What does it cost to align the spins of Lu⁵⁰⁺?

Lu⁵⁰⁺ (scandium-like lutetium) has 21 electrons and a fixed nucleus, with H = Σᵢ(−½∇ᵢ² − 71/rᵢ) + W (continuum, nonrelativistic, atomic units), where W sums 1/rᵢⱼ over 210 pairs. Bound the lowest energy E(S) at total spin S = 1/2, 5/2, 7/2, 9/2, 11/2, 13/2, 17/2, 19/2 and 21/2, and compare it with the ground state's, E₀.

Bounds, including those on the percentage cost of full polarization, are rounded outwards (lower ones down, upper ones up). Gaps and percentages come from the printed numbers.

The Hartree–Fock determinant [Ar] 3d³ ⁴F gives E₀ ≤ −11611. A multiplet of spin S or more has a component with 21/2 + S electrons up and 21/2 − S down, which fill levels separately. Without W, shell n holds n² of each at −2520.5/n²:

S | up, by shell | down, by shell | Σ 1/(2n²) | E(S) ≥
1/2 | 1 + 4 + 6 | 1 + 4 + 5 | 47/18 | −13163
5/2 | 1 + 4 + 8 | 1 + 4 + 3 | 47/18 | −13163
7/2 | 1 + 4 + 9 | 1 + 4 + 2 | 47/18 | −13163
9/2 | 1 + 4 + 9 + 1 | 1 + 4 + 1 | 745/288 | −13041
11/2 | 1 + 4 + 9 + 2 | 1 + 4 | 41/16 | −12918
13/2 | 1 + 4 + 9 + 3 | 1 + 3 | 79/32 | −12445
17/2 | 1 + 4 + 9 + 5 | 1 + 1 | 73/32 | −11500
19/2 | 1 + 4 + 9 + 6 | 1 | 35/16 | −11028
21/2 | 1 + 4 + 9 + 7 | 0 | 55/32 | −8665

This already excludes S ≥ 17/2 for the ground state. Smearing the 21 electrons to Gaussians of width s lowers their repulsion, and their difference from a screening charge (charges q shaped like exp(−r²/a²)) has a positive Coulomb energy. Dropping that square gives Onsager's inequality W ≥ Σᵢu(rᵢ) − D, with u(r) = maxₛ[Σq erf(r/√(a² + s²))/r − 1/(√(2π)s)] and D = ΣΣqq′/√(π(a² + a′²)). That leaves independent electrons, whose lowest levels we add up. In −½∇² − 71/r + u with no condition on the spin, (q, a) = (1.9, 0.022), (6.7, 0.063), (12.3, 0.18) gives D ≤ 1533.32 and, per electron, the lower bounds 1s² −2292.18, 2s² −473.83, 2p⁶ −460.99, 3s² −182.76, 3p⁶ −177.36, 3d³ −168.04, so E₀ ≥ −10231.76 − 1533.32 ≥ −11766.

Refitting the screening for each S, and taking a determinant of that spin, brackets each excitation energy:

S | determinant | E(S) ≤ | E(S) ≥ | E(S) − E₀
1/2 | [Ar] 3d³ | −11611 | −11766 | 0 to 155
5/2 | [Ne] 3s² 3p⁵ 3d⁴ | −11602 | −11756 | 0 to 164
7/2 | [Ne] 3s² 3p⁴ 3d⁵ | −11594 | −11747 | 0 to 172
9/2 | [Ne] 3s² 3p³ 3d⁵ 4s | −11517 | −11665 | 0 to 249
11/2 | [Ne] 3s 3p³ 3d⁵ 4s 4p | −11431 | −11575 | 36 to 335
13/2 | 1s² 2s² 2p⁵ 3s 3p³ 3d⁵ 4s 4p² | −11068 | −11202 | 409 to 698
17/2 | 1s² 2s² 2p³ 3s 3p³ 3d⁵ 4s 4p³ 4d | −10322 | −10433 | 1178 to 1444
19/2 | 1s² 2s 2p³ 3s 3p³ 3d⁵ 4s 4p³ 4d² | −9929 | −10028 | 1583 to 1837
21/2 | 1s 2s 2p³ 3s 3p³ 3d⁵ 4s 4p³ 4d³ | −7696 | −7770 | 3841 to 4070

Here are the certificates for four of these rows. For S = 9/2, (q, a) = (1.6, 0.02), (5.9, 0.059), (9.1, 0.14), (4.4, 0.27) and D ≤ 1520.83 (the unrounded sum of self-energies near 51.1, 235, 236, 28.6 and cross terms near 171, 116, 29.3, 399, 106, 149). For S = 11/2, (q, a) = (1.7, 0.021), (5.7, 0.059), (9.1, 0.14), (4.4, 0.3) and D ≤ 1476.56 (the unrounded sum of self-energies near 54.9, 220, 236, 25.7 and cross terms near 175, 123, 28.1, 385, 92.6, 136). For S = 17/2, (q, a) = (1.6, 0.021), (3.6, 0.057), (8.7, 0.14), (7.1, 0.33) and D ≤ 1187.04 (the unrounded sum of self-energies near 48.6, 90.7, 216, 60.9 and cross terms near 107, 111, 38.8, 234, 86.1, 194). For S = 21/2, (q, a) = (1.2, 0.029), (3.4, 0.068), (8, 0.15), (8.4, 0.34) and D ≤ 990.50 (the unrounded sum of self-energies near 19.8, 67.8, 170, 82.8 and cross terms near 62.3, 70.9, 33.3, 186, 92.9, 204). Lower bounds on the filled levels:

subshell | S = 9/2 | S = 11/2 | S = 17/2 | S = 21/2
1s | 1↑ 1↓ −2293.55 | 1↑ 1↓ −2296.60 | 1↑ 1↓ −2330.31 | 1↑ −2366.86
2s | 1↑ 1↓ −474.20 | 1↑ 1↓ −476.76 | 1↑ 1↓ −495.66 | 1↑ −510.13
2p | 3↑ 3↓ −461.50 | 3↑ 3↓ −464.15 | 3↑ −485.84 | 3↑ −503.05
3s | 1↑ 1↓ −183.34 | 1↑ −184.84 | 1↑ −191.88 | 1↑ −197.02
3p | 3↑ −177.96 | 3↑ −179.54 | 3↑ −187.42 | 3↑ −193.26
3d | 5↑ −168.51 | 5↑ −170.32 | 5↑ −179.59 | 5↑ −186.02
4s | 1↑ −95.98 | 1↑ −96.69 | 1↑ −99.17 | 1↑ −101.04
4p | empty | 1↑ −94.31 | 3↑ −97.05 | 3↑ −99.15
4d | empty | empty | 1↑ −93.46 | 3↑ −95.66

So E(9/2) ≥ −10143.59 − 1520.83 ≥ −11665, E(11/2) ≥ −10097.68 − 1476.56 ≥ −11575, E(17/2) ≥ −9245.33 − 1187.04 ≥ −10433 and E(21/2) ≥ −6778.51 − 990.50 ≥ −7770. As −11575 > −11611, every ground state of Lu⁵⁰⁺ has S ≤ 9/2. S = 9/2 is not excluded: its determinant is 94 above the best one, but its gap is 148. Between neighbouring rows the bounds prove E(11/2) < E(13/2), E(13/2) < E(17/2), E(17/2) < E(19/2) and E(19/2) < E(21/2).

Each gap, split by evaluating the steps in the determinant, against its exchange energy X (uncertified):

S | gap | smearing loss | dropped square | the rest | X | gap/X
1/2 | 155 | 70 | 83 | 2 | 171 | 0.91
5/2 | 154 | 69 | 83 | 2 | 172 | 0.90
7/2 | 153 | 68 | 82 | 3 | 174 | 0.88
9/2 | 148 | 66 | 81 | 1 | 173 | 0.86
11/2 | 144 | 64 | 78 | 2 | 172 | 0.84
13/2 | 134 | 59 | 73 | 2 | 165 | 0.81
17/2 | 111 | 49 | 61 | 1 | 154 | 0.72
19/2 | 99 | 43 | 55 | 1 | 152 | 0.65
21/2 | 74 | 27 | 45 | 2 | 136 | 0.54

From S = 1/2 to 21/2 the antiparallel pairs, which no Fermi hole keeps apart, go from 110 to 0, and the smearing loss from 41% to 20% of X. Full polarization costs between 33.0% and 34.6% of the total binding energy.